One electron on the bare nuclei of C₂H₇PSi (SMILES [SiH3]/C=C/P)

The 11 nuclei of C₂H₇PSi are fixed by this idealized Z-matrix, in bohr and degrees:
Si1
C2 Si1 3.45
C3 C2 2.55 Si1 126
P4 C3 3.5 C2 119 Si1 180
H5 Si1 2.8 C2 110 C3 0
H6 Si1 2.8 C2 110 C3 −120
H7 Si1 2.8 C2 110 C3 120
H8 C2 2.05 Si1 113 H5 180
H9 C3 2.05 C2 121 Si1 0
H10 P4 2.65 C3 99 C2 50
H11 P4 2.65 C3 98 C2 150
One nonrelativistic electron in ℝ³ has H = −½Δ − Σ Zᵢ/rᵢ in atomic units. We enclose the deepest levels of this ion, C₂H₇PSi⁴⁷⁺.

Bounds are rounded outwards (lower ones down, upper ones up). Percentages come from the printed numbers.

Near a nucleus Z, the other 10 attract by Φ + U₁ + U₂ + …, where the multipole Uₗ has the angular mean square (Mₗrˡ)²/(2l+1), so M₁ is the field. Its 1s level should be near e = −Z²/2 − Φ. Distances are shown rounded, but all sums use them unrounded.
Si1: Φ = 6/3.45 + 6/5.36 + 15/8.58 + 3×1/2.8 + 1/4.65 + 1/5.73 + 1/8.86 + 1/9.94 ≈ 6.281, so e ≈ −104.281. The fields, 0.50 from C2, 0.21 from C3, 0.20 from P4, 0.13 from H5 and 6 more, combine to M₁ = 0.861; M₂ = 0.169 and M₃ = 0.078.
P4: Φ = 14/8.58 + 6/5.24 + 6/3.5 + 1/9.43 + 2×1/10.1 + 1/5.46 + 1/4.86 + 2×1/2.65 ≈ 5.940, so e ≈ −118.440. The fields, 0.49 from C3, 0.22 from C2, 0.19 from Si1, 0.14 from H10 and 6 more, combine to M₁ = 0.945; M₂ = 0.159 and M₃ = 0.064.

Cutting space into disjoint balls and their exterior, with Neumann conditions, lowers every level. For a nucleus alone in a ball of radius d, the slopes of hydrogen's regular s and p solutions at Zd give floors, in units of Z²: P (d = 1) has its first two levels above −0.501×225 and −0.126×225; Si (d = 1) has its first two levels above −0.501×196 and −0.127×196; C (d = 0.7) has no level under −0.522×36; H (d = 0.6) has no level under −2.557. In P4's ball the others attract by at most Σ Z/(distance − 1) ≈ 14/7.58 + 6/4.24 + 6/2.5 + 1/8.43 + 2×1/9.09 + 1/4.46 + 1/3.86 + 2×1/1.65, which rounds up to 7.7. The exterior's potential is harmonic, so it is lowest on some ball's surface. For each ball, here are that attraction, the floors under its first two levels, and the floor under the potential on its surface.
ball | others | first | second | surface
Si1 | 8.2 | −106.4 | −33.1 | −22.2
C2 | 13.8 | −32.6 | – | −22.4
C3 | 13.7 | −32.5 | – | −22.3
P4 | 7.7 | −120.5 | −36.1 | −22.7
H8 (the worst H) | 13.6 | −16.2 | – | −15.3
So at most 2 levels lie under ρ = −36.1, set by P4's second level, and the ground energy is at least −120.5, against −1152 for the united atom. The balls tried give no ρ a full hartree above the 1s levels of C, so those aren't enclosed.

With that count, Temple's lower bound lies about σ²/(−36.1 − e) under the energy of a trial function with variance σ². A plain 1s has σ² ≈ M₁²/Z² + 9M₂²/2Z⁴ + 45M₃²/Z⁶. The factor 1 + Σ Uₗ(1/(lZ²) + r/((l+1)Z)), over l ≤ L, cancels those multipoles and gains about 9M₁²/4Z⁴ + 15M₂²/2Z⁶ + 525M₃²/8Z⁸.
Si1: σ² ≈ 0.861²/196 + 0.169²/8537 + 0.078²/167323 ≈ 0.0038, and with every remainder bounded it is at most 0.0038, costing 0.0038/68.2 = 5.6×10⁻⁵. Polarizing gains 4.3×10⁻⁵ + 2.8×10⁻⁸ + 2.7×10⁻¹⁰, and leaves σ² ≤ 3.7×10⁻⁶, 5.2×10⁻⁸, 1.4×10⁻⁸ for L = 1, 2, 3.
P4: σ² ≈ 0.945²/225 + 0.159²/11250 + 0.064²/253125 ≈ 0.0040, and with every remainder bounded it is at most 0.0040, costing 0.0040/82.3 = 4.9×10⁻⁵. Polarizing gains 4.0×10⁻⁵ + 1.7×10⁻⁸ + 1.0×10⁻¹⁰, and leaves σ² ≤ 2.5×10⁻⁶, 2.9×10⁻⁸, 1.2×10⁻⁸ for L = 1, 2, 3.

Lehmann's method treats the 2 functions together: if (H−λ)(H−ρ) is negative on the span of m of them, m levels lie between λ and ρ. Terms between sites are bounded by Cauchy–Schwarz. This and Ritz's upper bounds take 0.2 s of interval arithmetic. The table has each level's enclosure without polarization, its widths before rounding as L grows, and the best enclosure.
level | near | L=0 | widths at L=1, 2, 3 | best | width/Φ
1 | P4 | [−118.439805, −118.439756] | 3×10⁻⁸, 3×10⁻¹⁰, 1×10⁻¹⁰ | [−118.439796246, −118.439796245] | 2×10⁻⁸%
2 | Si1 | [−104.280995, −104.280938] | 5×10⁻⁸, 7×10⁻¹⁰, 2×10⁻¹⁰ | [−104.280982418, −104.280982417] | 2×10⁻⁸%

To more digits Si1's e is in [−104.2809390, −104.2809389], so level 2 lies between 4.34×10⁻⁵ and 4.36×10⁻⁵ below it. The balls' −120.5 was 1.7% too low.